Power iteration with two-sided bounds for atoms coupled to cavities on a bow tie

The bonds ⟨ij⟩ are 1–2, 1–3, 2–3, 3–4, 3–5, 4–5. N bosonic excitations hop by −Σ t(bᵢ†bⱼ + bⱼ†bᵢ). On sites 1, 2, 4 and 5 a two-level atom holds at most one, at energy δ, and elsewhere a cavity holds any number, at energy 0. Enclose the lowest eigenvalue E₀ for
  (a) N = 3; t = 1; δ = −2
  (b) N = 3; t = 2 on 1–2, 4–5 and 1 elsewhere; δ = −1
  (c) N = 3; t = 3; δ = −8
  (d) N = 3; t = 1; δ = −3

Bounds are rounded outwards (lower ones down, upper ones up). Percentages come from the rounded numbers as printed.

(a) Use the symmetric wavefunction ψ of the N positions, labelled by the sites' occupations. A hop from a site with n bosons then carries a factor n. No off-diagonal element is positive, so by Perron–Frobenius some ground state is nonnegative and has every symmetry. Up to the site permutations (1 4 2 5) and (1 2), the amplitudes (with their weights) are ψ₁ on 11100 (12), ψ₂ on 11010 (24), ψ₃ on 10200 (12), ψ₄ on 10110 (24), ψ₅ on 00300 (1). The weight w counts the configurations that share an amplitude, times N!/Π nᵢ!. H is symmetric for the squared norm Σ wψ², and ⟨H⟩ = Σ wψ(Hψ)/Σ wψ². On the amplitudes, H acts as
  (Hψ)₁ = −4ψ₁ − 2ψ₂ − 2ψ₃
  (Hψ)₂ = −ψ₁ − 7ψ₂ − 2ψ₄
  (Hψ)₃ = −2ψ₁ − 3ψ₃ − 4ψ₄ − ψ₅
  (Hψ)₄ = −2ψ₂ − 2ψ₃ − 6ψ₄
  (Hψ)₅ = −12ψ₃

For any positive ψ, E₀ lies between the least and the greatest ratio Hψ/ψ (Collatz–Wielandt), taken entry by entry. A well-chosen constant minus H amplifies the ground state, at least for the first few steps. Apply −3 − H repeatedly, removing common factors. Each row gives valid bounds, rounded outwards, with the first entry that sets each, and the best are kept:
ψ | Hψ | least ratio | greatest ratio
(1, 1, 1, 1, 1) | (−8, −10, −10, −10, −12) | −12.0000 (ψ₅) | −8.0000 (ψ₁)
(5, 7, 7, 7, 9) | (−48, −68, −68, −70, −84) | −10.0000 (ψ₄) | −9.3333 (ψ₅)
(33, 47, 47, 49, 57) | (−320, −460, −460, −482, −564) | −9.8948 (ψ₅) | −9.6969 (ψ₁)
(221, 319, 319, 335, 393) | (−2160, −3124, −3132, −3286, −3828) | −9.8182 (ψ₃) | −9.7404 (ψ₅)
The last ψ has ⟨H⟩ = −69558804/7097337 ≤ −9.8006.

Hence −9.8182 ≤ E₀ ≤ −9.8006, a gap of 0.46% of the trial energy's depth below the best unsymmetrized configuration (at −6). Numerically (uncertified) E₀ ≈ −9.8007, so the lower bound has over 99% of the slack.

(b) Now
  (Hψ)₁ = −2ψ₁ − 2ψ₂ − 2ψ₃
  (Hψ)₂ = −ψ₁ − 5ψ₂ − 2ψ₄
  (Hψ)₃ = −2ψ₁ − 3ψ₃ − 4ψ₄ − ψ₅
  (Hψ)₄ = −2ψ₂ − 2ψ₃ − 6ψ₄
  (Hψ)₅ = −12ψ₃

Apply −H repeatedly:
ψ | Hψ | least ratio | greatest ratio
(1, 1, 1, 1, 1) | (−6, −8, −10, −10, −12) | −12.0000 (ψ₅) | −6.0000 (ψ₁)
(3, 4, 5, 5, 6) | (−24, −33, −47, −48, −60) | −10.0000 (ψ₅) | −8.0000 (ψ₁)
(24, 33, 47, 48, 60) | (−208, −285, −441, −448, −564) | −9.4000 (ψ₅) | −8.6363 (ψ₂)
(208, 285, 441, 448, 564) | (−1868, −2529, −4095, −4140, −5292) | −9.3830 (ψ₅) | −8.8736 (ψ₂)
The last ψ has ⟨H⟩ = −91129596/9937332 ≤ −9.1704.

Hence −9.3830 ≤ E₀ ≤ −9.1704, a gap of 3.4% of the trial energy's depth below the best unsymmetrized configuration (at −3). Numerically E₀ ≈ −9.1765, so the lower bound has 97% of the slack.

(c) Now
  (Hψ)₁ = −16ψ₁ − 6ψ₂ − 6ψ₃
  (Hψ)₂ = −3ψ₁ − 27ψ₂ − 6ψ₄
  (Hψ)₃ = −6ψ₁ − 11ψ₃ − 12ψ₄ − 3ψ₅
  (Hψ)₄ = −6ψ₂ − 6ψ₃ − 22ψ₄
  (Hψ)₅ = −36ψ₃

Apply −13 − H repeatedly:
ψ | Hψ | least ratio | greatest ratio
(1, 1, 1, 1, 1) | (−28, −36, −32, −34, −36) | −36.0000 (ψ₂) | −28.0000 (ψ₁)
(15, 23, 19, 21, 23) | (−492, −792, −620, −714, −684) | −34.4348 (ψ₂) | −29.7391 (ψ₅)
(297, 493, 373, 441, 385) | (−9948, −16848, −12332, −14898, −13428) | −34.8780 (ψ₅) | −33.0616 (ψ₃)
The last ψ has ⟨H⟩ = −452848452/13377001 ≤ −33.8527.

Hence −34.4348 ≤ E₀ ≤ −33.8527, a gap of 5.9% of the trial energy's depth below the best unsymmetrized configuration (at −24). Numerically E₀ ≈ −33.8627, so the lower bound has 98% of the slack.

(d) Now
  (Hψ)₁ = −6ψ₁ − 2ψ₂ − 2ψ₃
  (Hψ)₂ = −ψ₁ − 10ψ₂ − 2ψ₄
  (Hψ)₃ = −2ψ₁ − 4ψ₃ − 4ψ₄ − ψ₅
  (Hψ)₄ = −2ψ₂ − 2ψ₃ − 8ψ₄
  (Hψ)₅ = −12ψ₃

Apply −5 − H repeatedly:
ψ | Hψ | least ratio | greatest ratio
(1, 1, 1, 1, 1) | (−10, −13, −11, −12, −12) | −13.0000 (ψ₂) | −10.0000 (ψ₁)
(5, 8, 6, 7, 7) | (−58, −99, −69, −84, −72) | −12.3750 (ψ₂) | −10.2857 (ψ₅)
(33, 59, 39, 49, 37) | (−394, −721, −455, −588, −468) | −12.6487 (ψ₅) | −11.6666 (ψ₃)
(229, 426, 260, 343, 283) | (−2746, −5175, −3153, −4116, −3120) | −12.1479 (ψ₂) | −11.0247 (ψ₅)
The last ψ has ⟨H⟩ = −105058440/8699581 ≤ −12.0762.

Hence −12.1479 ≤ E₀ ≤ −12.0762, a gap of 2.3% of the trial energy's depth below the best unsymmetrized configuration (at −9). Numerically E₀ ≈ −12.0783, so the lower bound has 97% of the slack.